The spinless Salpeter equation for two quarks of mass 0.5 GeV in the Cornell potential

In the continuum in three dimensions (ħ = c = 1, r in GeV⁻¹), H = 2√(p² + 0.25) + V(r), with V = −0.6/r + 0.2r. Bound the lowest level E for ℓ = 0, 1 and 3. Gaps are relative to the kinetic energy, without the rest mass.

Bounds are rounded outwards (lower ones down, upper ones up). Gaps and other percentages come from the printed numbers.

Two local substitutes for the root give lower bounds. One is Herbst's inequality, which in the sector ℓ is |p| ≥ C/r with C = 2Γ(ℓ/2 + 1)²/Γ(ℓ/2 + ½)². It's applied after √(p² + 0.25) ≥ s|p| + 0.5√(1 − s²) for any s in [0, 1]. The other uses that the square root is operator monotone: for any φ(r), 0.25 + p² ≥ M = 0.25 + φ′ + (2ℓ + 2)φ/r − φ², so H ≥ V + 2√M if M ≥ 0. From above, the root lies below each tangent (0.25 + p² + μ²)/(2μ), which gives a Schrödinger operator, and Ritz's method can take it exactly in momentum space. All bounds are proved in interval arithmetic. Brackets show the gap to the best bound on the other side.

For ℓ = 0, where the kinetic energy is about 0.545 (uncertified):
- With C = 2/π and s = 0.72, V + 1.44C/r ≥ 0.5033, with its minimum at r ≈ 1.3, and the mass adds about 0.6940, so E ≥ 1.197 (76%).
- φ = 0.5/r gives M = 0.25/r² + 0.25 and E ≥ 1.007 (111%), tightest at r ≈ 0.87.
- φ = 0.142/r + 0.5r/(0.5 + r) gives M = 0.121836/r² + 0.25 + 1.358/(0.5 + r) − 0.5r/(0.5 + r)² − 0.25r²/(0.5 + r)² and E ≥ 1.516 (17%), tightest at r ≈ 0.19 and 1.7.
- φ = 0.18/r + 0.35r/(0.5 + r) + 2.2r/(25 + r²) gives M = 0.1476/r² + 0.25 + 0.924/(0.5 + r) − 0.35r/(0.5 + r)² − 0.1225r²/(0.5 + r)² + 5.808/(25 + r²) − 1.54r²/((0.5 + r)(25 + r²)) − 9.24r²/(25 + r²)² and E ≥ 1.559 (9.5%), tightest at r ≈ 0.43 and 2.8.
- The best φ solves a Klein–Gordon problem: a validated node count shows 0.25 + p² ≥ max(1.582 − V, 0)²/4, so E ≥ 1.582 (5.3%).
- The nonrelativistic tangent μ = 0.5 adds 1 to the level of p²/0.5 + V, at most 0.7568, so E ≤ 1.757 (32%).
- The tangent μ = 0.75 adds about 1.0833 to the level of p²/0.75 + V, at most 0.5861, so E ≤ 1.670 (16%).
- The radial function e^(−0.66r) has ⟨V⟩ = 161/2750 ≈ 0.0585 and ⟨p²⟩ = 0.4356, so Jensen's inequality would put its kinetic term below 1.6561. Its momentum density, ∝ p²/(p² + 0.4356)⁴, gives about 1.5559, so E ≤ 1.615 (6.1%).
- Polynomials of 4, 6 and 8 terms times e^(−1.2r) give E ≤ 1.61136, 1.61084 and 1.61069 (1.1 s).
So 1.582 ≤ E ≤ 1.61069, a gap of 5.3%. The last Ritz step gained 0.52% of that.

For ℓ = 1, where the kinetic energy is about 0.591 (uncertified):
- With C = π/2 and s = 0.74, V + 1.48C/r ≥ 1.1746, with its minimum at r ≈ 2.9, and the mass adds about 0.6726, so E ≥ 1.847 (50%).
- φ = 1.5/r gives M = 2.25/r² + 0.25 and E ≥ 1.811 (56%), tightest at r ≈ 2.8.
- φ = 0.4/r + 0.177r e^(−0.1r) gives M = 1.04/r² + 0.25 + 0.7434e^(−0.1r) − 0.0177r e^(−0.1r) − 0.031329r²e^(−0.2r) and E ≥ 2.095 (7.9%), tightest at r ≈ 2.5.
- φ = 0.22/r + 0.164r e^(−0.1r) + 0.0574r e^(−0.2r) gives M = 0.6116/r² + 0.25 + 0.74784e^(−0.1r) − 0.0164r e^(−0.1r) + 0.261744e^(−0.2r) − 0.01148r e^(−0.2r) − 0.026896r²e^(−0.2r) − 0.0188272r²e^(−0.3r) − 0.00329476r²e^(−0.4r) and E ≥ 2.128 (2.3%), tightest at r ≈ 2.0 and 4.9.
- The best φ gives E ≥ 2.1340 (1.3%).
- The nonrelativistic tangent μ = 0.5 adds 1 to the level of p²/0.5 + V, at most 1.30154, so E ≤ 2.3016 (28%).
- The tangent μ = 0.79 adds about 1.1064557 to the level of p²/0.79 + V, at most 1.0707442, so E ≤ 2.1772 (7.3%).
- The radial function r e^(−0.67r) has ⟨V⟩ = 36533/67000 ≈ 0.54527 and ⟨p²⟩ = 0.4489, so Jensen's inequality would put its kinetic term below 1.67201. Its momentum density, ∝ p⁴/(p² + 0.4489)⁶, gives about 1.60731, so E ≤ 2.1526 (3.1%).
- Polynomials of 4, 6 and 8 terms times r e^(−1.2r) give E ≤ 2.141618, 2.141578 and 2.141576 (1.4 s).
So 2.1340 ≤ E ≤ 2.141576, a gap of 1.3%. The last Ritz step gained under 0.1% of that.

For ℓ = 3, where the kinetic energy is about 0.814 (uncertified):
- With C = 9π/8 and s = 0.82, V + 1.64C/r ≥ 2.0388, with its minimum at r ≈ 5.1, and the mass adds about 0.5724, so E ≥ 2.611 (27%).
- φ = 4/r gives M = 12/r² + 0.25 and E ≥ 2.588 (29%), tightest at r ≈ 5.0.
- φ = 0.27/r + 15.7r/(100 + r²) gives M = 1.8171/r² + 0.25 + 132.822/(100 + r²) − 277.89r²/(100 + r²)² and E ≥ 2.815 (1.5%), tightest at r ≈ 2.9 and 6.3.
- φ = 0.5/r + 17.8r/(100 + r²) − 0.068r e^(−0.2r) gives M = 3.25/r² + 0.25 − 0.544e^(−0.2r) + 0.0136r e^(−0.2r) − 0.004624r²e^(−0.4r) + 142.4/(100 + r²) + 2.4208r²e^(−0.2r)/(100 + r²) − 352.44r²/(100 + r²)² and E ≥ 2.8189 (1.0%), tightest at r ≈ 3.7 and 6.9.
- The best φ gives E ≥ 2.8233 (0.50%).
- The nonrelativistic tangent μ = 0.5 adds 1 to the level of p²/0.5 + V, at most 2.08665, so E ≤ 3.0867 (32%).
- The tangent μ = 0.91 adds about 1.18473 to the level of p²/0.91 + V, at most 1.67241, so E ≤ 2.8572 (4.2%).
- The radial function r³ e^(−0.79r) has ⟨V⟩ = 161277/158000 ≈ 1.02074 and ⟨p²⟩ = 0.6241, so Jensen's inequality would put its kinetic term below 1.86987. Its momentum density, ∝ p⁸/(p² + 0.6241)¹⁰, gives about 1.81908, so E ≤ 2.8399 (2.0%).
- Polynomials of 4, 6 and 8 terms times r³ e^(−1.2r) give E ≤ 2.827394, 2.827345 and 2.827344 (1.3 s).
So 2.8233 ≤ E ≤ 2.827344, a gap of 0.50%. The last Ritz step gained under 0.1% of that.

The step from ℓ = 0 to ℓ = 1 is therefore between 0.523 and 0.560 GeV.